Energy bounds for the spin-½ Heisenberg chain with bonds from the substitution A → AB, B → BABA

An infinite chain has spins Sₙ of length ½ (ħ = 1). A bond of type A adds −2 Sₙ·Sₙ₊₁ to H, and one of type B adds Sₙ·Sₙ₊₁. The letters are those of the infinite word that A → AB, B → BABA generates. Bound the ground-state energy per site, e.

Bounds are rounded outwards (lower ones down, upper ones up). Gaps come from the printed bounds.

The word begins ABBABABABAABBABAABBABAAB. The letter counts transform by [[1, 2], [1, 2]], with leading eigenvalue 3, so A and B have frequencies 1/2 and 1/2. Counting longer words in the substituted ones gives theirs likewise. Share each term equally among the windows of three spins that hold it. H is the sum of the windows' operators, so e is at least the mean of their lowest levels.

bonds | frequency | operator | lowest level
AA | 1/8 | −S₁·S₂ − S₂·S₃ | −0.5
AB | 3/8 | −S₁·S₂ + 0.5 S₂·S₃ | (1 − 2√7)/8 ≈ −0.53644
BA | 3/8 | 0.5 S₁·S₂ − S₂·S₃ | (1 − 2√7)/8 ≈ −0.53644
BB | 1/8 | 0.5 S₁·S₂ + 0.5 S₂·S₃ | −0.5

So e ≥ −0.5274.

On four spins equal shares give −0.5209. Shares may depend on the word, if they still add up along the chain. These optimized and rounded ones do better:

bonds | frequency | operator | lowest level
AAB | 1/8 | −0.3 S₁·S₂ − 0.7 S₂·S₃ | −0.25
ABA | 1/4 | −S₁·S₂ + S₂·S₃ − S₃·S₄ | (1 − 2√7)/4 ≈ −1.0729
ABB | 1/8 | −S₁·S₂ + 0.6 S₂·S₃ + 0.4 S₃·S₄ | −0.7074
BAA | 1/8 | −0.7 S₂·S₃ − 0.3 S₃·S₄ | −0.25
BAB | 1/4 | 0 | 0
BBA | 1/8 | 0.4 S₁·S₂ + 0.6 S₂·S₃ − S₃·S₄ | −0.7074

So e ≥ −0.5076.

On five spins equal shares give −0.5043. These optimized and rounded ones do better:

bonds | frequency | operator | lowest level
AABA | 1/24 | −0.2 S₁·S₂ − 1.3 S₂·S₃ + 0.5 S₃·S₄ − 0.5 S₄·S₅ | −0.7557
AABB | 1/12 | −0.2 S₁·S₂ − S₂·S₃ + 0.3 S₃·S₄ + 0.2 S₄·S₅ | −0.5192
ABAA | 1/8 | −0.4 S₁·S₂ + 0.5 S₂·S₃ − 1.3 S₃·S₄ − 0.3 S₄·S₅ | −0.7558
ABAB | 1/8 | −0.4 S₁·S₂ + 0.4 S₂·S₃ − 0.5 S₃·S₄ + 0.1 S₄·S₅ | −0.4885
ABBA | 1/8 | −0.7 S₁·S₂ + 0.6 S₂·S₃ + 0.6 S₃·S₄ − 0.6 S₄·S₅ | −0.8594
BAAB | 1/8 | 0 | 0
BABA | 5/24 | 0.1 S₁·S₂ − 0.6 S₂·S₃ + 0.4 S₃·S₄ − 0.5 S₄·S₅ | −0.5303
BABB | 1/24 | 0.1 S₁·S₂ − 0.3 S₂·S₃ + 0.2 S₃·S₄ + 0.2 S₄·S₅ | −0.3200
BBAB | 1/8 | 0.1 S₁·S₂ + 0.1 S₂·S₃ − 0.4 S₃·S₄ + 0.1 S₄·S₅ | −0.2464

So e ≥ −0.4924.

From above, cut the chain into blocks in symmetrized ground states, so that cut bonds average to zero. For example, open blocks have ground energies −0.500 for A, −0.750 for B, −1.545 for AAB, −1.541 for ABA, −1.432 for ABB and −1.732 for BAB. Optimized cuts give e ≤ −0.333 for blocks of up to 2 spins, −0.403 for 4, −0.428 for 6, −0.439 for 8, −0.446 for 10, −0.450 for 12 and −0.454 for 14. With up to six, the main blocks are BAABA (25% of the spins), BABAB (25%) and BAABB (17%). After 6 substitutions A and B become blocks of 486 and 972 spins that tile the chain with the frequencies of A and B. On them, matrix-product states of bond dimension 16 have energies of at most −229.94 and −460.37, so the mean energy over the mean length gives e ≤ −0.4734.

In the optimized lower bounds below, each window may pass to the next any operator on their common spins, which can beat the shares printed above. A gap is the distance to −0.4734, as a fraction of |e| ≈ 0.4734.

spins | words | equal shares | gap | optimized | gap | time
3 | 4 | −0.5274 | 11% | −0.5274 | 11% | 0.1 s
4 | 6 | −0.5209 | 10% | −0.505 | 6.7% | 0.2 s
5 | 9 | −0.5043 | 6.5% | −0.489 | 3.3% | 0.5 s
6 | 12 | −0.501 | 5.8% | −0.484 | 2.2% | 1 s
7 | 15 | −0.496 | 4.8% | −0.4801 | 1.4% | 2 s
8 | 18 | −0.494 | 4.4% | −0.4793 | 1.2% | 11 s

Hence −0.4793 ≤ e ≤ −0.4734. The lower bound comes from the optimized windows of eight spins in this table, by a separate certificate that is not printed.